Proving Temple's hypothesis for ¹Ag, ³B₂u and ¹B₂u in He₄H₂⁸⁺ (regular hexagon, R = 1.25 bohr)

Two electrons move in the continuum around fixed nuclei: He(1), He(2), H(1), He(3), He(4) and H(2) go round a regular hexagon of side R, where R = 1.25. In atomic units Ĥ = h₁ + h₂ + 1/r₁₂, with h = −∇²/2 − 2/r_He(1) − 2/r_He(2) − 1/r_H(1) − 2/r_He(3) − 2/r_He(4) − 1/r_H(2). Energies omit the nuclear repulsion, 4·2/1.25 + 2·4/1.25 + 4·2/2.165 + 2·4/2.165 + 1/2.5 + 2·4/2.5 ≈ 23.790. The point group is D2h, with He(1) at (−0.63, −1.08, 0) and H(1) at (1.25, 0, 0) and the others placed by symmetry. In each of the sectors ¹Ag (totally symmetric), ³B₂u (transforming like y) and ¹B₂u, the levels are E₀ ≤ E₁ ≤ …, with each multiplet counted once. How much repulsion must a bound on E₁ keep for Temple's inequality to bound E₀?

Bounds are rounded outwards (lower ones and ρ down, upper ones up). Gaps and widths come from the printed numbers, and the gaps are rounded up.

For a normalized ψ of K symmetrized correlated Gaussians, λ = ⟨Ĥ⟩ is an upper bound and r = (Ĥ − λ)ψ is the residual. If λ < ρ ≤ E₁, then (Ĥ − E₀)(Ĥ − ρ) ≥ 0, which gives Temple's E₀ ≥ λ − ‖r‖²/(ρ − λ). Even with half its kinetic energy, h is certified to stay above −10.6. So with T the electrons' kinetic energy and any s > 0, Ĥ + c ≥ (T + s)/2 for c = 21.2 + s/2. Dividing the product by Ĥ + c discounts the residual's short wavelengths, and gives the weighted bound E₀ ≥ λ − μ(ρ + c)/(ρ − λ) for a certified μ ≥ 2⟨r|(T + s)⁻¹|r⟩. Both norms are rounded up far enough to cover the rounding of λ.

The states of h below −2.51 are counted by the eigenvalues above 1 of its Birman–Schwinger kernel. Expanding that in 1710 Sturmians, with a bound on the rest, shows that eigenvalue number 24 is at most 0.974, so there are only 23: 6×ag + 4×b₂u + 4×b₃u + 2×b₁g + 4×b₁u + b₃g + b₂g + au. Gaussian orbitals |i⟩ approximate those, and b₃u more allow for correlation. Bounds on their residuals prove h ≥ Σ eᵢ|i⟩⟨i| − 2.51(1 − P), where P projects on all 24. These are the main ones used below, with their radius about the centre of charge, their mean inverse distance from each kind of centre (which shows where they sit) and their e:

orbital | √⟨r²⟩ | ⟨1/r_He(1)⟩ | ⟨1/r_H(1)⟩ | e
1ag | 1.20 | 0.94 | 0.72 | −7.292
1b₂u | 1.33 | 1.01 | 0.63 | −6.834
1b₃u | 1.36 | 0.88 | 0.84 | −6.158
1b₁g | 1.46 | 1.01 | 0.65 | −5.603
2ag | 1.4 | 0.78 | 0.81 | −4.986
3ag | 1.7 | 0.63 | 0.80 | −4.289
2b₃u | 1.6 | 0.79 | 0.88 | −4.111
2b₂u | 2.2 | 0.58 | 0.46 | −3.521
3b₂u | 2.0 | 0.61 | 0.59 | −3.312
3b₃u | 2.3 | 0.50 | 0.55 | −3.274
5ag | 2.6 | 0.50 | 0.43 | −2.835

Without repulsion a configuration has its bare energy, the sum of its e. A state with an electron outside P is only known to lie above −7.292 − 2.51 = −9.802, a ceiling on every bound from these orbitals. Bazley's projection restores part of the repulsion: by Cauchy–Schwarz, 1/r₁₂ is at least the operator that is (Q r₁₂ Q)⁻¹ on a set Q of configurations and 0 elsewhere, so that replacement lowers every level. A bound is set either by an eigenvalue of the matrix inside Q or by something left outside. Q starts from the lowest two configurations. Each later step adds the lowest one outside if that holds the bound down, and otherwise the one that gains most at that step. The first few give a certificate: with their bare energies D on a diagonal and a rounded matrix M ≥ Q r₁₂ Q, completing squares in D + M⁻¹ − x leaves as many negative ones as there are eigenvalues below x. That is done with the exact M⁻¹ and shown rounded, without terms under 0.0005, and rounding M and x can leave it a little below the table's row for the same configurations. The conclusions use each table's last row, and not these short certificates. Each table also shows how far below λ the two bounds on E₀ fall with that ρ, rounded up.

¹Ag has 6·7/2 (ag⊗ag) + 4·5/2 (b₂u⊗b₂u) + 5·6/2 (b₃u⊗b₃u) + 2·3/2 (b₁g⊗b₁g) + 4·5/2 (b₁u⊗b₁u) + 1·2/2 (b₃g⊗b₃g) + 1·2/2 (b₂g⊗b₂g) + 1·2/2 (au⊗au) = 62 configurations. With K = 128 (37 s), λ = −13.853798, ‖r‖² = 0.263, s = 5, c = 23.7 and μ = 7.28×10⁻⁵.

added to Q | its bare energy | ρ set by | ρ | ρ − λ | Temple gap | weighted gap
nothing |  | (1b₂u)² | −13.668 | 0.185798 | 1.42 | 0.003931
(1ag)² | −7.292 − 7.292 = −14.584 | (1b₂u)² | −13.668 | 0.185798 | 1.42 | 0.003931
(1b₂u)² | −6.834 − 6.834 = −13.668 | Q's matrix | −12.975 | 0.878798 | 0.300 | 0.000889
1ag 2ag | −7.292 − 4.986 = −12.278 | Q's matrix | −12.957 | 0.896798 | 0.294 | 0.000873
(1b₁g)² | −5.603 − 5.603 = −11.206 | Q's matrix | −12.944 | 0.909798 | 0.290 | 0.000861
1b₂u 2b₂u | −6.834 − 3.521 = −10.355 | Q's matrix | −12.933 | 0.920798 | 0.286 | 0.000852
(2ag)² | −4.986 − 4.986 = −9.972 | Q's matrix | −12.924 | 0.929798 | 0.283 | 0.000844
all 62 |  | Q's matrix | −12.893 | 0.960798 | 0.274 | 0.000819

Dropping the repulsion already gives ρ > λ. For the first three, with x = −12.958:

rows of M | rows of M⁻¹, to four decimals | diagonal of D + M⁻¹ − x
1.552  −0.485  0.151 | 0.7077  0.1989  −0.0128 | −0.9183
−0.485  1.698  −0.430 | 0.1989  0.6859  0.1584 | −0.0241
0.151  −0.430  1.672 | −0.0128  0.1584  0.6400 | 1.3200

The quadratic form is about 1.320(v₃ − 0.010v₁ + 0.120v₂)² − 0.918(v₁ − 0.218v₂)² + 0.0006v₂². Outside Q nothing is below (1b₃u)² at −12.316, so E₁ ≥ −12.958, against the table's −12.957.

³B₂u has 6·4 (ag⊗b₂u) + 5·2 (b₃u⊗b₁g) + 4·1 (b₁u⊗b₃g) + 1·1 (b₂g⊗au) = 39 configurations. With K = 256 (160 s), λ = −13.6164847, ‖r‖² = 0.0870, s = 5, c = 23.7 and μ = 4.10×10⁻⁶.

added to Q | its bare energy | ρ set by | ρ | ρ − λ | Temple gap | weighted gap
nothing |  | 1b₂u 2ag | −11.820 | 1.7964847 | 0.0485 | 0.0000272
1ag 1b₂u | −7.292 − 6.834 = −14.126 | 1b₂u 2ag | −11.820 | 1.7964847 | 0.0485 | 0.0000272
1b₂u 2ag | −6.834 − 4.986 = −11.820 | 1b₃u 1b₁g | −11.761 | 1.8554847 | 0.0469 | 0.0000264
1b₃u 1b₁g | −6.158 − 5.603 = −11.761 | Q's matrix | −11.338 | 2.2784847 | 0.0382 | 0.0000223
2ag 2b₂u | −4.986 − 3.521 = −8.507 | Q's matrix | −11.333 | 2.2834847 | 0.0381 | 0.0000223
1b₁g 3b₃u | −5.603 − 3.274 = −8.877 | Q's matrix | −11.330 | 2.2864847 | 0.0381 | 0.0000222
1ag 3b₂u | −7.292 − 3.312 = −10.604 | Q's matrix | −11.327 | 2.2894847 | 0.0380 | 0.0000222
all 39 |  | Q's matrix | −11.321 | 2.2954847 | 0.0380 | 0.0000222

Dropping the repulsion already gives ρ > λ. For the first three, with x = −11.339:

rows of M | rows of M⁻¹, to four decimals | diagonal of D + M⁻¹ − x
2.119  −0.380  −0.180 | 0.4929  0.0959  0.0441 | −2.2941
−0.380  2.001  −0.106 | 0.0959  0.5197  0.0322 | 0.0387
−0.180  −0.106  2.244 | 0.0441  0.0322  0.4507 | 0.0287

The quadratic form is about −2.294(v₁ − 0.042v₂ − 0.019v₃)² + 0.0427(v₂ + 0.798v₃)² + 0.0023v₃². Outside Q nothing is below 1b₂u 3ag at −11.123, so E₁ ≥ −11.339, against the table's −11.338.

¹B₂u has 6·4 (ag⊗b₂u) + 5·2 (b₃u⊗b₁g) + 4·1 (b₁u⊗b₃g) + 1·1 (b₂g⊗au) = 39 configurations. With K = 256 (120 s), λ = −13.0810699, ‖r‖² = 0.110, s = 5, c = 23.7 and μ = 7.77×10⁻⁶.

added to Q | its bare energy | ρ set by | ρ | ρ − λ | Temple gap | weighted gap
nothing |  | 1b₂u 2ag | −11.820 | 1.2610699 | 0.0873 | 0.0000732
1ag 1b₂u | −7.292 − 6.834 = −14.126 | 1b₂u 2ag | −11.820 | 1.2610699 | 0.0873 | 0.0000732
1b₂u 2ag | −6.834 − 4.986 = −11.820 | 1b₃u 1b₁g | −11.761 | 1.3200699 | 0.0834 | 0.0000703
1b₃u 1b₁g | −6.158 − 5.603 = −11.761 | Q's matrix | −11.169 | 1.9120699 | 0.0576 | 0.0000510
1b₁g 2b₃u | −5.603 − 4.111 = −9.714 | Q's matrix | −11.157 | 1.9240699 | 0.0572 | 0.0000507
1b₂u 5ag | −6.834 − 2.835 = −9.669 | Q's matrix | −11.147 | 1.9340699 | 0.0569 | 0.0000505
1ag 3b₂u | −7.292 − 3.312 = −10.604 | Q's matrix | −11.139 | 1.9420699 | 0.0567 | 0.0000503
all 39 |  | Q's matrix | −11.123 | 1.9580699 | 0.0562 | 0.0000500

Dropping the repulsion already gives ρ > λ. For the first three, with x = −11.17:

rows of M | rows of M⁻¹, to four decimals | diagonal of D + M⁻¹ − x
1.149  −0.229  −0.289 | 0.9421  0.1278  0.1839 | −2.0139
−0.229  1.599  0.062 | 0.1278  0.6438  −0.0021 | −0.0062
−0.289  0.062  1.437 | 0.1839  −0.0021  0.7330 | 0.1420

The quadratic form is about −2.014(v₁ − 0.063v₂ − 0.091v₃)² + 0.159(v₃ + 0.060v₂)² + 0.0013v₂². Outside Q nothing is below 1b₂u 3ag at −11.123, so E₁ ≥ −11.17, against the table's −11.169.

Below, E₀ is enclosed by λ and the smallest gap. Separate Ritz calculations bound E₁ from above. The width of E₀'s enclosure is given relative to the ionization energy (the ion's ground energy, from a separate trial function, less this level's upper bound: −7.291 + 13.853 = 6.562 for ¹Ag, −7.291 + 13.616 = 6.325 for ³B₂u, −7.291 + 13.081 = 5.790 for ¹B₂u).

sector | leading configurations of E₀ → E₁ (uncertified) | E₀ | width | E₁ | E₁ − E₀
¹Ag | (1ag)² (91%) → (1b₂u)² (87%) | [−13.854617, −13.853798] | 0.012% | [−12.893, −12.815] | [0.960, 1.040]
³B₂u | 1ag 1b₂u (over 99%) → 1b₃u 1b₁g (69%) | [−13.6165069, −13.6164847] | 0.00035% | [−11.321, −11.304] | [2.295, 2.313]
¹B₂u | 1ag 1b₂u (96%) → 1b₂u 2ag (88%) | [−13.0811199, −13.0810699] | 0.00086% | [−11.123, −11.040] | [1.958, 2.042]

The lowest triplet is ³B₂u, as the same methods give ³B₃u ≥ −12.897, ³B₁g ≥ −12.433, ³Ag ≥ −11.680 and at least −11.420 in every other sector.